Delsarte–Yudin bounds for 52 particles on the sphere S³ with the Coulomb repulsion 1/r

N = 52 classical particles lie on the unit sphere in ℝ⁴, and r is the chord between two. The energy E sums 1/r over all 1326 pairs, and E₀ is its minimum.

Bounds are rounded outwards (lower ones down, upper ones up). Gaps come from the printed bounds, and shares of the gap are rounded so that they add up.

With t = x·y = 1 − r²/2, a pair has f(t) = 1/(2 − 2t)^(1/2). The zonal polynomials of S³ are P₁ = t, P₂ = (4t² − 1)/3, P₃ = 2t³ − t, P₄ = (16t⁴ − 12t² + 1)/5, P₅ = (16t⁵ − 16t³ + 3t)/3, P₆ = (64t⁶ − 80t⁴ + 24t² − 1)/7, P₇ = 16t⁷ − 24t⁵ + 10t³ − t, … By the addition theorem, each structure factor S_k = 1 + (1/26) Σ_pairs P_k(t) is a sum of squares. For h = Σ c_k P_k,
E = 1352 c₀ − 26 h(1) + Σ_pairs (f − h) + 26 Σ_(k≥1) c_k S_k,
so E₀ ≥ 1352 c₀ − 26 h(1) if h ≤ f and c₁, c₂, … ≥ 0.

Where should h touch f? The uniform moments are ⟨t^j⟩ = 0, 1/4, 0, 1/8, 0, 5/64, 0, 7/128, … If S₁ to S_m vanished, a particle's 51 partners would have Σ t^j = 52⟨t^j⟩ − 1 = −1, 12, −1, 11/2, −1, 49/16, −1, 59/32, … up to j = m. Rule m, the Gauss or Radau quadrature for these sums, puts w partners at each root t of a polynomial. As f's derivatives are nonnegative, its Hermite interpolant there is an h ≤ f. Each has c_k ≥ 0, and proves E₀ ≥ 26 Σ w f. The last column is the rule's own 1 + Σ w P_(m+1)(t), which no real configuration can make negative. All entries are calculated from the unrounded t and w.
m | polynomial | t (w) | f(t) | lower bound | S_(m+1)
1 | 51t + 1 | −0.020 (51) | 0.7003 | 928 | −16
2 | (t + 1)(50t − 11) | −1 (10.02), 0.220 (40.98) | 0.5000, 0.8006 | 983.3 | −17
3 | 47t² + 3t − 11 | −0.517 (24.85), 0.453 (26.15) | 0.5742, 0.9560 | 1020.9 | −8.4
4 | (t + 1)(66t² − 16t − 11) | −1 (3.48), −0.305 (27.61), 0.547 (19.91) | 0.5000, 0.6191, 1.051 | 1033.5 | −8.4
5 | 38t³ + 6t² − 17t − 1 | −0.725 (11.9), −0.058 (24.61), 0.625 (14.49) | 0.5384, 0.6874, 1.155 | 1041.50 | −4.3
6 | (t + 1)(128t³ − 18t² − 48t + 3) | −1 (1.51), −0.578 (15.36), 0.062 (21.91), 0.657 (12.23) | 0.5000, 0.5629, 0.7300, 1.207 | 1043.99 | −3.0
7 | 88t⁴ + 40t³ − 51t² − 15t + 3 | −0.845 (5.35), −0.423 (15.59), 0.142 (18.99), 0.672 (11.06) | 0.5206, 0.5927, 0.7632, 1.235 | 1044.868 | 0.79
At m = 8 the rule needs w = −2.6 at t = −1. Rule 7 has S₉ = 6.4, S₁₀ = 1.1, S₁₁ = −2.9, S₁₂ = 1.2, S₁₃ = 0.90.

For an explicit h of degree 7, round the nodes to −0.85, −0.85, −0.4, −0.4, 0.15, 0.15, 0.65, 0.65 (doubled where h is tangent). Calculated unrounded and shown to 6 decimals, f's divided differences are
order 0: 0.519875, 0.519875, 0.597614, 0.597614, 0.766965, 0.766965, 1.195229, 1.195229
order 1: 0.140507, 0.172753, 0.213434, 0.30791, 0.451156, 0.856527, 1.707469
order 2: 0.071659, 0.0904, 0.171776, 0.260446, 0.810743, 1.701884
order 3: 0.041647, 0.081375, 0.161219, 0.524092, 1.782283
order 4: 0.039728, 0.079844, 0.345593, 1.198278
order 5: 0.040116, 0.177166, 0.812081
order 6: 0.091366, 0.423277
order 7: 0.221274
h = 0.519875 + 0.140507(t + 0.85) + 0.071659(t + 0.85)² + 0.041647(t + 0.85)²(t + 0.4) + 0.039728(t + 0.85)²(t + 0.4)² + 0.040116(t + 0.85)²(t + 0.4)²(t − 0.15) + 0.091366(t + 0.85)²(t + 0.4)²(t − 0.15)² + 0.221274(t + 0.85)²(t + 0.4)²(t − 0.15)²(t − 0.65)
= 0.706876 + 0.355421t + 0.270037t² + 0.183954t³ + 0.106189t⁴ + 0.25993t⁵ + 0.434341t⁶ + 0.221274t⁷
= 0.821592 + 0.577029 P₁ + 0.445497 P₂ + 0.318749 P₃ + 0.202848 P₄ + 0.11097 P₅ + 0.047506 P₆ + 0.01383 P₇.
Here f − h = (t + 0.85)²(t + 0.4)²(t − 0.15)²(t − 0.65)² f⁽⁸⁾(ξ)/40320 ≥ 0, h(1) = 2.53802 and E₀ ≥ 1044.80.

Rule 7 violates S₁₁ ≥ 0. Linear programs go further, with h ≤ f proved in interval arithmetic.
degree | k > 7 held at S_k ≈ 0 | nearest shells t (w) with w ≥ 0.01, uncertified | lower bound | next S_k ≤ −0.002 (k ≤ 24) | seconds
11 | 11 | −0.24 (9.3), 0.174 (16.8), 0.675 (10.79) | 1044.987 | S₁₂ = −1.1 | 0.05
12 | 11, 12 | −0.154 (7.96), 0.185 (15.67), 0.676 (10.74) | 1044.996 | S₁₃ = −1.2 | 0.05
13 | 11, 12, 13 | 0.008 (9.73), 0.232 (10.94), 0.678 (10.57) | 1045.047 | S₂₁ = −0.13 | 0.07
21 | 11, 12, 13, 21 | 0.016 (9.88), 0.234 (10.61), 0.678 (10.56) | 1045.047 | – | 0.07

The best of 1000 numerical descents has, numerically, 27 kinds of site, with t from −0.938 to 0.739. Its verified energy gives 1045.047 ≤ E₀ ≤ 1045.495. Random positions average 1125.54, so the correlation energy (the amount that the upper bound saves) is 80.05. Relative to the correlation energy, the gap is 147% at degree 1, 78% at 2, 31% at 3, 15% at 4, 5.0% at 5, 1.9% at 6, 0.78% at 7, 0.63% at 11, 0.62% at 12, 0.56% at 13 and 0.56% at 21.

Of the remaining gap of 0.448, Σ (f − h) supplies 51.5% (all shares are uncertified, and from unrounded values). Here the trial's pairs are assigned to the relaxed optimum's nearest shell in t:
r | partners, relaxed | partners, trial | share of gap
0.803 | 10.6 | 10.85 | 40.9%
1.237 | 10.6 | 9.15 | 3.6%
1.403 | 9.88 | 10.92 | 0.3%
1.638 | 2.90 | 3.92 | 0.1%
1.669 | 6.79 | 5.65 | under 0.1%
1.784 | 6.45 | 6.77 | 0.6%
1.938 | 3.81 | 3.73 | 6.0%
The S_k supply 48.5%, with 7.9% from those that the next table leaves out. Forbidding P_k at degree 21 adds the last column to the relative gap. A 0 means zero within the solvers' tolerance.
k | c_k | relaxed S_k | trial S_k | share of gap | loss
1 | 0.582 | 0 | 3.7×10⁻⁸ | under 0.1% | 380%
2 | 0.455 | 0 | 0.00020 | 0.5% | 126%
5 | 0.123 | 0 | 0.0057 | 4.1% | 12%
6 | 0.0550 | 0 | 0.016 | 5.3% | 3.9%
7 | 0.0186 | 0 | 0.13 | 14.3% | 0.99%
8 | 0 | 1.7 | 2.3 | 0% | 0
9 | 0 | 4.6 | 3.5 | 0% | 0
10 | 0 | 0.73 | 0.61 | 0% | 0
11 | 0.00413 | 0 | 0.36 | 8.7% | 0.16%
13 | 0.00195 | 0 | 0.68 | 7.7% | 0.052%

No slack term can exceed the gap, so a ground state has every r ≥ 0.39 (by interval bounds on the last f − h; the trial's least is 0.723) and S₁ ≤ 0.448/(26c₁) ≤ 0.030, or |Σx| ≤ 1.3.